Closed-walk bounds for the Kitaev model on a bond-depleted diamond lattice, K = (1, 1, 1)

Spins 1/2, with their three Pauli matrices Γ, sit on an infinite diamond lattice with 1/4 of its bonds removed. Its 3D cell has eight sites (A1 to A8), and A7(0,0,−1) is A7 shifted by (0,0,−1) cells. Each cell's twelve bonds form three symmetry classes:
class 1, K₁ = 1: A1–A2, A3–A8, A4–A6, A5–A7 (making dimers)
class 2, K₂ = 1: A1–A5, A2–A7(0,0,−1), A3–A4, A6–A8(0,0,1) (making dimers)
class 3, K₃ = 1: A1–A3, A2–A8(0,1,0), A4–A5(−1,−1,0), A6–A7(−1,0,0) (making dimers)
A site uses a different Γ for each of its bonds in H = Σ K ΓᵢΓⱼ. Bound the ground-state energy per site, e, without assuming a flux sector.

Bounds are rounded outwards (lower ones down, upper ones up). Gaps come from the printed bounds.

Kitaev's mapping turns H into free Majorana fermions with conserved bond signs uᵢⱼ = −uⱼᵢ = ±1. For the best signs, e = −⟨|ε|⟩/2, averaged over the eigenvalues ε of Mᵢⱼ = iKuᵢⱼ. Row sums show |ε| ≤ 3. The moments μₙ = ⟨εⁿ⟩ count closed walks, and odd loops cancel against their reverses. Let w₁, w₂, w₃ be the mean product of iu around these loops, from −1 (π flux) to 1:
w₁: A1–A2–A8(0,1,0)–A3(0,1,0)–A4(0,1,0)–A5(−1,0,0)–A7(−1,0,0)–A6–A4–A3, four decagons a cell
w₂: A1–A3–A4–A6–A8(0,0,1)–A3(0,0,1)–A1(0,0,1)–A2(0,0,1)–A7–A5, four decagons a cell
w₃: A1–A3–A4–A6–A7(−1,0,0)–A5(−1,0,0)–A4(0,1,0)–A6(0,1,0)–A8(0,1,1)–A2(0,0,1)–A7–A5, four dodecagons a cell
With ΣK² = 3 at A1,
  μ₂ = 3
  μ₄ = 15
  μ₆ = 87
  μ₈ = 543
  μ₁₀ = 3543 + 10w₁ + 10w₂
  μ₁₂ = 23823 + 240w₁ + 240w₂ + 12w₃
  μ₁₄ = 163719 + 3640w₁ + 3640w₂ + 336w₃ + 70v
where −1 ≤ v ≤ 1 averages the 20 further loops a cell that 14 steps can trace.

Cauchy–Schwarz gives e ≥ −√μ₂/2 ≥ −0.8661. An even polynomial that touches t = |ε| from above at 1 and 5/2 uses more:
  1475 + 2211t² − 272t⁴ + 16t⁶ − 3430t = (t − 1)²(2t − 5)²(59 + 28t + 4t²) ≥ 0.
Averaging gives 3430⟨|ε|⟩ ≤ 5420 for any flux. So e ≥ −271/343 > −0.7901.

For a trial sector, take u = 1 along each bond as listed, but −1 on A1–A5, repeated in every cell. Then w₁ = 1, w₂ = 1 and w₃ = 1, and this sector has μ₄ = 15 and μ₆ = 87. Hölder's inequality gives e ≤ −√(μ₂³/μ₄)/2 ≤ −0.6708, and polynomials under |ε| of degree 8, 12, 16, 20 and 32 give −0.7276, −0.7492, −0.7574, −0.7612 and −0.7662. An uncertified band sum is −0.7690.

Any even polynomial above |ε| on [0, 3] bounds e from below once every loop is given its worst flux. A linear program picks one of each degree, and Sturm's theorem checks it. The last two columns describe the uncertified optimum, and like the gap they use the loop relations.
degree | loop types | e ≥ | with loop relations | relative gap to −0.7662 | touches at t | w₁, w₂, w₃
2 | 0 | −0.8661 | −0.8661 | 13% | 1.7 | –
4 | 0 | −0.8204 | −0.8204 | 7.1% | 1.4, 3.0 | –
6 | 0 | −0.7899 | −0.7899 | 3.1% | 1.0, 2.4 | –
8 | 0 | −0.7829 | −0.7829 | 2.2% | 0.9, 2.3, 3.0 | –
10 | 2 | −0.7781 | −0.7781 | 1.6% | 0.8, 2.0, 2.7 | 1, 1
12 | 3 | −0.7764 | −0.7759 | 1.3% | 0.7, 1.8, 2.5, 3.0 | 1, 1, 1
14 | 8 | −0.7750 | −0.7740 | 1.0% | 0.6, 1.6, 2.3, 2.8 | 1, 1, 1
16 | 15 | −0.7748 | −0.7729 | 0.87% | 0.6, 1.4, 2.2, 2.7, 3.0 | 1, 1, 1
18 | 44 | −0.7747 | −0.7719 | 0.74% | 0.5, 1.2, 2.1, 2.5, 2.9 | 1, 1, 1
20 | 97 | −0.7747 | −0.7714 | 0.68% | 0.5, 1.1, 1.9, 2.4, 2.8, 3.0 | 1, 1, 1
Loops of types 1 and 2 merge into one of type 3, whose sign is their product. That relation requires w₁ + w₂ − w₃ ≤ 1. Without the relations, the optimum at degree 12 has w₁ = 1, w₂ = 1 and w₃ = −1, which makes the left side 3.

The best lower bound is the table's entry for degree 20 with loop relations, from a separate polynomial that isn't printed. So −0.7714 ≤ e ≤ −0.7662. The 0.0052 between the bounds is too wide for this energy argument to fix the sign of w₁, w₂ or w₃.